Delsarte–Yudin bounds for 19 particles on the sphere S² with the soft-core repulsion 1/(1 + r⁶)

N = 19 classical particles lie on the unit sphere in ℝ³, and r is the chord between two. The energy E sums 1/(1 + r⁶) over all 171 pairs, and E₀ is its minimum. Particles may coincide.

Bounds are rounded outwards (lower ones down, upper ones up). Gaps and the slack on the trial come from the printed bounds.

Write 1/(1 + r⁶) as f(t), with t = x·y = 1 − r²/2. The zonal polynomials of S² are P₁ = t, P₂ = (3t² − 1)/2, P₃ = (5t³ − 3t)/2, P₄ = (35t⁴ − 30t² + 3)/8, P₅ = (63t⁵ − 70t³ + 15t)/8, … By the addition theorem, each structure factor S_k = 1 + (2/19) Σ_pairs P_k(t) is a sum of squares. For h = Σ c_k P_k,
E = 180.5 c₀ − 9.5 h(1) + Σ_pairs (f − h) + 9.5 Σ_(k≥1) c_k S_k,
so E₀ ≥ 180.5 c₀ − 9.5 h(1) if h ≤ f and c₁, c₂, … ≥ 0. Numerically f = 0.295 + 0.524 P₁ + 0.325 P₂ + 0.0434 P₃ − 0.0980 P₄ − 0.0946 P₅ − 0.0353 P₆ + … The negative P₄ term rules out h = f.

Linear programs find h, and interval arithmetic proves h ≤ f. The dual optimum (uncertified) gives a particle w partners at each contact point t, and its first negative S_k shows the least degree worth trying next.
degree | t (w) with w ≥ 0.01 | f(t) | lower bound | next S_k ≤ −0.002 (k ≤ 30) | seconds
1 | −0.056 (18) | 0.096 | 16.4 | S₂ = −7.9 | 0.07
2 | −1 (4.4), 0.251 (13.5), 1 (0.05) | 0.015, 0.229, 1 | 30.51 | S₃ = −7.9 | 0.03
3 | −0.885 (4.3), 0.069 (11.8), 1 (1.9) | 0.018, 0.134, 1 | 34.272 | S₆ = −1.7 | 0.05
6 | −1 (1.5), −0.827 (2.6), 0.057 (11.9), 1 (2) | 0.015, 0.02, 0.13, 1 | 34.306 | S₁₁ = −1.0 | 0.06
11 | −0.988 (1.8), −0.816 (2.2), 0.055 (11.9), 1 (2) | 0.016, 0.02, 0.129, 1 | 34.307 | – | 0.07

The best of 300 descents puts the particles on 6 sites, to within r = 0.02: 1 site holding 4 and 5 sites holding 3. Pairs of sites lie at t = −1 (×1), −0.998 (×2), −0.034 (×4), 0.001 (×4), 0.034 (×4). Its S_k start 0.019, 0.055, 0.14, 11, 0.045, 2.4. Its verified energy gives 34.307 ≤ E₀ ≤ 34.736. Random positions average 50.37, so the correlation energy (the amount that the upper bound saves) is 15.63. Relative to the correlation energy, the gap is 117% at degree 1, 27% at 2, 3.0% at 3, 2.8% at 6 and 2.7% at 11.

A short certificate is exactly
h = 0.2422 + 0.423 P₁ + 0.264 P₂ + 0.07 P₃,
with h ≤ f proved on 14 subintervals. It has h(1) = 0.9992 against f(1) = 1, so E₀ ≥ 34.224. Its slack on the trial is 0.512. From unrounded values, the S_k supply 59.3% of that, including S₁ (14.7%), S₂ (26.9%) and S₃ (17.7%). The table shares out the rest, assigning the trial's pairs to the nearest local minimum of f − h.
t | P₁, P₂, P₃ | f | h | pairs | share of slack
−0.887 | −0.887, 0.68, −0.414 | 0.0183 | 0.0176 | 30 | 12.6%
0.071 | 0.071, −0.492, −0.106 | 0.1349 | 0.1348 | 120 | 24.8%
1 | 1, 1, 1 | 1.0000 | 0.9992 | 21 | 3.3%

The same h gives E₀ ≥ 0.1211N² − 0.4996N for every N.
N | lower | trial's sites × occupancy | upper
17 | 26.504 | 5×3 + 1×2 | 26.959
18 | 30.243 | 6×3 | 30.416
19 | 34.224 | 1×4 + 5×3 | 34.736
20 | 38.448 | 2×4 + 4×3 | 39.158
21 | 42.913 | 3×4 + 3×3 | 43.686

Must particles come close? If all pairs have r ≥ r₀, h ≤ f is only needed there, and degree 30 gives E ≥ 34.347 for r₀ = 0.05, E ≥ 34.484 for r₀ = 0.1 and E ≥ 35.101 for r₀ = 0.2. The last exceeds the upper bound, so every ground state has a pair with r < 0.2.